Ground-space overlaps and the gap of a 4-state chain with a matrix-product ground state

On an infinite chain with the states |0⟩, |1⟩, |2⟩, |3⟩, Ω has amplitudes ⋯A(s₁)A(s₂)⋯, where
A(0) = [[1,2], [2,1]]
A(1) = [[0,1], [0,0]]
A(2) = [[0,0], [0,1]]
A(3) = [[1,0], [1,−1]]
In H = Σhᵢ, each h projects 2 adjacent sites on the kernel of their density matrix in Ω. Bound the bulk gap Δ.

All bounds are rounded outwards (lower ones down, upper ones up). Percentages come from the printed bounds.

The entries of A(s₁)A(s₂) give the 2-site states that occur in Ω:
(1,1): 5|00⟩ + 3|03⟩ + 2|10⟩ + |13⟩ + |30⟩ + |33⟩
(1,2): 4|00⟩ + |01⟩ + 2|02⟩ − 2|03⟩ + |10⟩ + |12⟩ − |13⟩ + 2|30⟩ + |31⟩
(2,1): 4|00⟩ + 3|03⟩ + 2|20⟩ + |23⟩ − |30⟩
(2,2): 5|00⟩ + 2|01⟩ + |02⟩ − |03⟩ + |20⟩ + |22⟩ − |23⟩ + |30⟩ + |31⟩ − |32⟩ + |33⟩
They span 4 of 16 dimensions. Products of length 1 span all 2×2 matrices and 2 sites have exactly 4 zero-energy states. So on any longer stretch those differ only by their end indices, and Ω is the infinite chain's only one.

Lower bounds. Let εₘ be the least nonzero level of m consecutive terms with open ends. Terms more than 1 apart commute, so their products are ≥ 0, and ‖h‖ ≤ 1. Squaring the block and adding its translates, as Knabe did, then gives Δ ≥ (mεₘ − 1)/(m − 1), which no length below makes positive. A semidefinite program also finds a γ for which H² − γH splits into positive m-term pieces and positive distant products, so Δ ≥ γ.
m | largest matrix | εₘ ≥ | unknowns in the program | γ | seconds
2 | 62 | 0.1900 | 57 | fails (≈ −0.024) | 0.07
3 | 254 | 0.1674 | 1713 | 0.1346 | 5
4 | 1022 | 0.1535 | – | not run | 1

The transfer map E(X) = ΣA(s)XA(s)ᵀ is [[2,2,2,5], [3,0,4,2], [3,4,0,2], [5,1,1,3]] on X₁₁,X₁₂,X₂₁,X₂₂. From (x + 4)(x − 10)(x² + x − 5) = 0 its top eigenvalue is λ = 10, with left eigenvector L = [[2,1], [1,2]] and right R = [[38,31], [31,36]]. The next in modulus is −4, so the correlation length is 1.09.

Inner products of n-site ground states are entries of Eⁿ:
E²: [[41,17,17,33], [28,24,8,29], [28,8,24,29], [31,17,17,38]]
E³: [[349,183,183,372], [297,117,181,291], [297,181,117,291], [354,168,168,337]]
E⁴: [[3656,1802,1802,3593], [2943,1609,1353,2954], [2943,1353,1609,2954], [3401,1717,1717,3453]]
E⁵: [[36089,18113,18113,36267], [29542,14252,15276,29501], [29542,15276,14252,29501], [34369,17123,17123,34232]]
They fix δ = ‖G_XY G_YZ − G_XYZ‖, where G projects on the zero-energy states of adjacent stretches X, Y, Z. Following Fannes, Nachtergaele and Werner, cover the chain by blocks XY of m terms, s = |X| = |Z| sites apart. Each is at least εₘ(1 − G), and those projectors add up to an operator with gap at least 1 − 2δ. Averaging over the s placements gives Δ ≥ (s/m)εₘ(1 − 2δ):
2+1+2 sites: δ ≤ 0.696, no bound
2+2+2 sites: δ ≤ 0.299, Δ ≥ (2/3)·0.1674·0.402 ≥ 0.0448
3+2+3 sites: δ ≤ 0.3, Δ ≥ (3/4)·0.1535·0.4 ≥ 0.0460
Nachtergaele's martingale method instead sorts an excitation by the leftmost site Z at which it leaves the ground space. If YZ has n sites and m terms, X is infinite and δ√n < 1, then Δ ≥ εₘ(1 − δ√n)²/m:
∞+2+1 sites: δ ≤ 0.291, δ√3 ≤ 0.505, Δ ≥ 0.1900·0.495²/2 ≥ 0.0232
∞+3+1 sites: δ ≤ 0.139, δ√4 ≤ 0.278, Δ ≥ 0.1674·0.722²/3 ≥ 0.0290
∞+4+1 sites: δ ≤ 0.059, δ√5 ≤ 0.132, Δ ≥ 0.1535·0.868²/4 ≥ 0.0289

One site has density matrix [[1842,304,299,322], [304,72,36,57], [299,36,72,21], [322,57,21,114]]/2100. A single mode Σₓe^(ikx)(Oₓ − ⟨O⟩)Ω is orthogonal to Ω, so Δ is at most its energy f/S, where f and S are the Fourier sums over all x of ⟨O₀†HOₓ⟩ and of the connected Cₓ = ⟨O₀†Oₓ⟩. Cₓ and S come from unrounded values. The 9 best distinct bounds from the |s⟩⟨t|, with k the best multiple of π/2 or π/3 for each O:
O | ⟨O⟩ | C₀, C₁, C₂ | f | k | S | Δ ≤
|0⟩⟨1| | 76/525 | 0.0133, −0.00229, −0.000475 | 0.01226 − 0.0001383 cos k | 2π/3 | 0.01728 | 0.714
|0⟩⟨2| | 0.142 | 0.0140, −0.00161, 0.00177 | 0.0128 + 0.00306 cos k | π | 0.0249 | 0.392
|0⟩⟨3| | 23/150 | 0.0308, −0.00913, 0.00857 | 0.02334 + 0.0007527 cos k | π | 0.08034 | 0.282
|1⟩⟨0| | 76/525 | 0.856, −0.00229, −0.000475 | 1.252 + 0.2647 cos k | π | 0.8574 | 1.16
|1⟩⟨1| | 6/175 | 0.0331, −36/30625, 33/61250 | 0.0484 + 0.00656 cos k | π | 0.0369 | 1.14
|3⟩⟨0| | 23/150 | 0.854, −0.00913, 0.00857 | 0.8214 + 0.3088 cos k | π | 0.9032 | 0.568
|3⟩⟨1| | 19/700 | 0.0335, −0.00145, −3/24500 | 0.0383 + 0.00384 cos k | π | 0.0364 | 0.947
|3⟩⟨2| | 1/100 | 0.0342, 0.000376, 0.00138 | 0.03487 + 0.007324 cos k | π | 0.03724 | 0.740
|3⟩⟨3| | 19/350 | 0.0513, 0.00705, −22/30625 | 0.0582 + 0.0206 cos k | 2π/3 | 0.0459 | 1.05
Optimizing a plane wave of one tensor that replaces the A's on 1, 2, 3, 4 sites (12, 48, 192, 768 parameters, 5 s) gives Δ ≤ 0.1428, 0.1391, 0.1389, 0.1389 at k = π.

So 0.1346 ≤ Δ ≤ 0.1389, a width of 3.1% of the upper bound. Overlapping blocks reach 33% of the upper bound, and the martingale method 21%.